Entropy of a three-state model with anisotropic exclusions on the square lattice

Each site of the infinite square lattice is in one of the states a, b, c. Neighbours along x may not form the pair cc, and neighbours along y may not form the pairs aa, bb or cc, in either order. All allowed configurations have weight 1. Bound κ = lim Z^(1/N), where Z sums these weights on a rectangle of N sites with free boundaries. The entropy per site is ln κ.

Bounds are rounded outwards (lower ones down, upper ones up). Gaps and percentages come from the printed numbers.

Let λₙ and μₙ be the growth factors of Z per row on an open strip and on a cylinder, with rows of n sites along x. Building Z column by column instead uses a matrix S that is symmetric, because the weights are mirror symmetric. Rayleigh's principle for S, with half of a strip as trial vector, gives κ^(n−m) ≥ λₙ/λₘ for odd m < n, and tr Sⁿ gives κⁿ ≤ μₙ for even n (Calkin–Wilf).

Each growth factor is the top eigenvalue of a transfer matrix T. Rows equivalent under spatial symmetry or exchanging a with b form one class. Entry (i, j) sums the weights of all rows of class j that can follow one of class i. Rows that are forbidden, or that nothing can follow, are left out.

Strip of 1, on a, c: T = [1 1; 2 0], so λ₁ = 2.
Strip of 2, on aa, ab, ac: T = [1 0 2; 0 1 2; 1 1 2] has the characteristic factor x² − 3x − 2, so λ₂ = (3 + √17)/2 ≈ 3.5616. Closing it changes nothing, so μ₂ = λ₂.
Strip of 3, on aaa, aab, aac, aba, abc, aca, acb, cac: T = [1 0 2 0 0 1 0 1; 0 1 1 0 1 0 1 1; 1 1 1 0 1 1 1 0; 0 0 0 1 2 1 0 1; 0 1 1 1 1 1 1 0; 1 0 2 1 2 0 0 2; 0 2 2 0 2 0 0 2; 1 2 0 1 0 2 2 0] maps (21, 21, 24, 21, 24, 32, 32, 33) to (134, 134, 154, 134, 154, 204, 204, 212), so 204/32 ≤ λ₃ ≤ 212/33. Numerically, λ₃ ≈ 6.3973.
Cylinder of 3, on aaa, aab, aac, abc: T = [1 0 3 0; 0 1 1 2; 1 1 2 2; 0 2 2 2] has the characteristic factor x² − 5x − 2, so μ₃ = (5 + √33)/2 ≈ 5.3723.
Strip of 4, on aaaa, aaab, aaac, aaba, aabb, aabc, aaca, aacb, abab, abac, abba, abbc, abca, abcb, acac, acbc, caac, cabc: T = [1 0 2 0 0 0 2 0 0 0 0 0 0 0 2 0 1 0; 0 1 1 0 0 0 0 1 0 0 0 1 0 1 1 1 1 0; 1 1 1 0 0 0 2 1 0 0 0 1 0 1 1 1 0 0; 0 0 0 1 0 1 1 0 0 1 0 0 1 0 1 1 0 1; 0 0 0 0 1 2 0 2 0 0 0 0 0 0 0 2 0 1; 0 0 0 1 1 1 1 2 0 1 0 0 1 0 1 1 0 0; 1 0 2 1 0 1 1 0 0 1 0 0 1 0 1 1 1 1; 0 1 1 0 1 2 0 1 0 0 0 1 0 1 1 1 1 1; 0 0 0 0 0 0 0 0 1 2 0 0 0 2 2 0 0 1; 0 0 0 1 0 1 1 0 1 1 0 0 1 2 1 1 0 0; 0 0 0 0 0 0 0 0 0 0 1 2 2 0 0 2 1 0; 0 1 1 0 0 0 0 1 0 0 1 1 2 1 1 1 0 0; 0 0 0 1 0 1 1 0 0 1 1 2 1 0 1 1 1 1; 0 1 1 0 0 0 0 1 1 2 0 1 0 1 1 1 1 1; 1 1 1 1 0 1 1 1 1 1 0 1 1 1 2 2 0 0; 0 1 1 1 1 1 1 1 0 1 1 1 1 1 2 2 0 0; 1 2 0 0 0 0 2 2 0 0 1 0 2 2 0 0 0 0; 0 0 0 2 1 0 2 2 1 0 0 0 2 2 0 0 0 0] maps (15, 15, 18, 15, 15, 18, 21, 21, 15, 18, 15, 18, 21, 21, 29, 29, 20, 20) to (171, 171, 208, 171, 171, 208, 242, 242, 171, 208, 171, 208, 242, 242, 332, 332, 228, 228), so 171/15 ≤ λ₄ ≤ 208/18. Numerically, λ₄ ≈ 11.483.
Cylinder of 4, on aaaa, aaab, aaac, aabb, aabc, abab, abac, acac, acbc: T = [1 0 4 0 0 0 0 2 0; 0 1 1 0 2 0 1 1 1; 1 1 3 0 2 0 1 1 1; 0 0 0 1 4 0 0 0 2; 0 1 1 1 4 0 1 1 1; 0 0 0 0 0 1 4 2 0; 0 1 1 0 2 1 3 1 1; 1 2 2 0 4 1 2 2 2; 0 2 2 2 4 0 2 2 2] has the characteristic factor x² − 10x − 8, so μ₄ = 5 + √33 ≈ 10.745.

Each eigenvalue lies between a Rayleigh quotient and the largest ratio (Tv)ᵢ/vᵢ of a positive vector (Collatz–Wielandt), and what follows uses those enclosures unrounded, or the exact values. The table takes the best m, and gives the least gap so far in ln κ over the entropy, Δ ≈ 0.585 per site.
n | m | κ ≥ | κ ≤ | gap/Δ | time
2 | 1 | 1.7807 | 1.8873 | 9.9% | <0.01 s
3 | 1 | 1.7884 | – | 9.2% | <0.01 s
4 | 3 | 1.7950 | 1.8105 | 1.5% | <0.01 s
5 | 3 | 1.7950 | – | 1.5% | <0.01 s
6 | 5 | 1.7951 | 1.7994 | 0.41% | 0.01 s
7 | 5 | 1.7951 | – | 0.41% | <0.01 s
8 | 7 | 1.7951 | 1.7966 | 0.14% | 0.06 s
9 | 7 | 1.7951 | – | 0.14% | 0.05 s
10 | 9 | 1.79513 | 1.79564 | 0.049% | 0.6 s
11 | 9 | 1.79513 | – | 0.049% | 0.5 s
12 | 11 | 1.79513 | 1.79533 | 0.019% | 7 s

Parity matters here: λ₃/λ₂ = 1.79620 exceeds κ and μ₃^(1/3) = 1.751 is below κ. Strips and cylinders with rows along y give 1.7951 ≤ κ ≤ 1.8011 up to n = 8.

Altogether 0.58507 ≤ ln κ ≤ 0.58519. Averaging each interaction independently, like Pauling, gives κ ≈ 3 × 8/9 × 2/3 = 1.7778, whose logarithm lies 1.7% of Δ below the lower bound.